Bosons at fillings 1/2, 2 and 20 of graphene's N = 1 Landau level, above a metal gate

Spinless bosons on the infinite plane are confined to graphene's N = 1 Landau level, with ν particles per flux quantum. Lengths are in magnetic lengths. A metal plane at distance 0.8 gives each charge an opposite image. The pair potential is v(r) = 1/r − 1/√(r² + 2.56), with transform v̂(k) = 2π(1 − exp(−1.6k))/k. The level's form factor is F = 1 − (1/4)x, with x = k². We bound ε, the least interaction energy per particle less the uniform mean field, in this projected model.

Bounds are rounded outwards: lower ones and their terms down, and upper ones (the trial states' energies) up. Gaps and percentages come from the printed numbers.

The guiding centres Rⱼ have a structure factor s = ⟨|Σⱼ exp(ik·Rⱼ)|²⟩/N ≥ 0, averaged over angles and without the mean density's peak. Write x = k² and [f] = ∫s f exp(−x/2) dx. A particle has on average aₘ = 2ν − 2(−1)ᵐ + [Lₘ] ≥ 0 partners of relative angular momentum m, with Laguerre's Lₘ(x). The statistics make aₘ = 0 for odd m. With U = (1 − (1/4)x)² v̂/(4π), ε = ε₀ + [U]/2, where ε₀ = −½∫U exp(−x/2) dx = −0.2169, rounded down. Since s ≥ 0, any W ≤ U has [W] ≤ [U]. A certificate is a W whose moment the constraints bound from below. Interval arithmetic proves each inequality for all x > 0.

ν = 1/2.
W = 0.0083L₀ − 0.003L₁ − 0.0058L₃ + 0.0021L₅ + 0.0015L₆ + 0.0007L₇ = 0.0038 − 0.004x + 0.0408x²/2 − 0.0697x³/6 + 0.0575x⁴/24 − 0.0258x⁵/120 + 0.0064x⁶/720 − 0.0007x⁷/5040 ≤ U

x | 0.5 | 1 | 2 | 3.6 | 7 | 11.1 | 19
U | 0.3667 | 0.2245 | 0.0792 | 0.0025 | 0.1048 | 0.4705 | 1.612
W | 0.0056 | 0.0108 | 0.0165 | 0.0025 | 0.0612 | 0.4696 | 1.516

So [W] = 0.0316 − 0.0076ν + 0.0083a₀ + 0.0015a₆, and ε ≥ −0.2169 + 0.0139 = −0.2030.

ν = 2.
W = −0.0054L₁ − 0.0054L₃ + 0.0017L₅ + 0.0011L₆ + 0.0005L₇ = −0.0075 + 0.003x + 0.0278x²/2 − 0.0511x³/6 + 0.0425x⁴/24 − 0.0188x⁵/120 + 0.0046x⁶/720 − 0.0005x⁷/5040 ≤ U

x | 0.5 | 1 | 2 | 3.8 | 7 | 11.9 | 19.4
U | 0.3667 | 0.2245 | 0.0792 | 0.0006 | 0.1048 | 0.5631 | 1.681
W | −0.0035 | 0.0025 | 0.0097 | 0.0005 | 0.0620 | 0.5601 | 1.412

So [W] = 0.0194 + 0.015ν + 0.0011a₆, and ε ≥ −0.2169 + 0.0247 = −0.1922.

ν = 20.
W = −0.0036L₁ − 0.0044L₃ + 0.0009L₅ = −0.0071 + 0.0123x − 0.0042x²/2 − 0.0046x³/6 + 0.0045x⁴/24 − 0.0009x⁵/120 ≤ U

x | 0.5 | 1 | 2 | 3.9 | 7 | 10 | 13.6
U | 0.3667 | 0.2245 | 0.0792 | 0.0002 | 0.1048 | 0.3535 | 0.7788
W | −0.0016 | 0.0025 | 0.0057 | 0.0001 | 0.0373 | 0.2642 | 0.7682

So [W] = 0.0142 + 0.0142ν, and ε ≥ −0.2169 + 0.1491 = −0.0678.

From above, a condensate with one vortex in each cell of area 2π has ε = νΣU(G²) exp(−G²/2), over nonzero reciprocal vectors. The triangular lattice's first shells, of six each, have G² = 4π/√3 times 1, 3 and 4, where U = 0.1213, 2.113 and 3.631. The table sums all shells, unrounded, and its rectangular lattice is the best of 93 shapes tried.

State | ν = 1/2 | ν = 2 | ν = 20
triangular vortex lattice | 0.010 | 0.040 | 0.392
square vortex lattice | 0.008 | 0.032 | 0.318
rectangular vortex lattice, sides 1 : √2.75 | 0.005 | 0.017 | 0.169

Optimized lower bounds follow, first from the pair constraints up to a given m, and last with one group of them left out.

Constraints | ν = 1/2 | ν = 2 | ν = 20 | Time
s ≥ 0 alone | −0.217 | −0.217 | −0.217 | –
m ≤ 1 | −0.217 | −0.217 | −0.217 | 0.04 s
m ≤ 3 | −0.217 | −0.217 | −0.217 | 0.03 s
m ≤ 5 | −0.206 | −0.196 | −0.066 | 0.04 s
m ≤ 7 | −0.203 | −0.192 | −0.053 | 0.05 s
m ≤ 11 | −0.202 | −0.192 | −0.052 | 0.1 s
m ≤ 15 | −0.202 | −0.192 | −0.051 | 0.1 s
m ≤ 19 | −0.202 | −0.192 | −0.051 | 0.1 s
m ≤ 19 without the statistics' zeros | −0.216 | −0.217 | −0.217 | –
m ≤ 19 without aₘ ≥ 0 | −0.206 | −0.195 | −0.062 | –

With gaps relative to |ε₀|:
At ν = 1/2, −0.202 ≤ ε ≤ 0.005 (95%).
At ν = 2, −0.192 ≤ ε ≤ 0.017 (96%).
At ν = 20, −0.051 ≤ ε ≤ 0.169 (101%).

The first amplitudes at the relaxations' optima are uncertified, and 0 means under 0.0005.

m | 0 | 2 | 4 | 6
pseudopotential Vₘ | 0.315 | 0.0914 | 0.0257 | 0.0130
ν = 1/2: aₘ with pair constraints | 0 | 1.58 | 5.18 | 0
in the best trial state | 1.32 | 1.89 | 3.33 | 0.34
ν = 2: aₘ with pair constraints | 3.91 | 7.30 | 15.73 | 0
in the best trial state | 5.26 | 7.56 | 13.33 | 1.35
ν = 20: aₘ with pair constraints | 51.46 | 73.63 | 142.29 | 0
in the best trial state | 52.64 | 75.57 | 133.31 | 13.46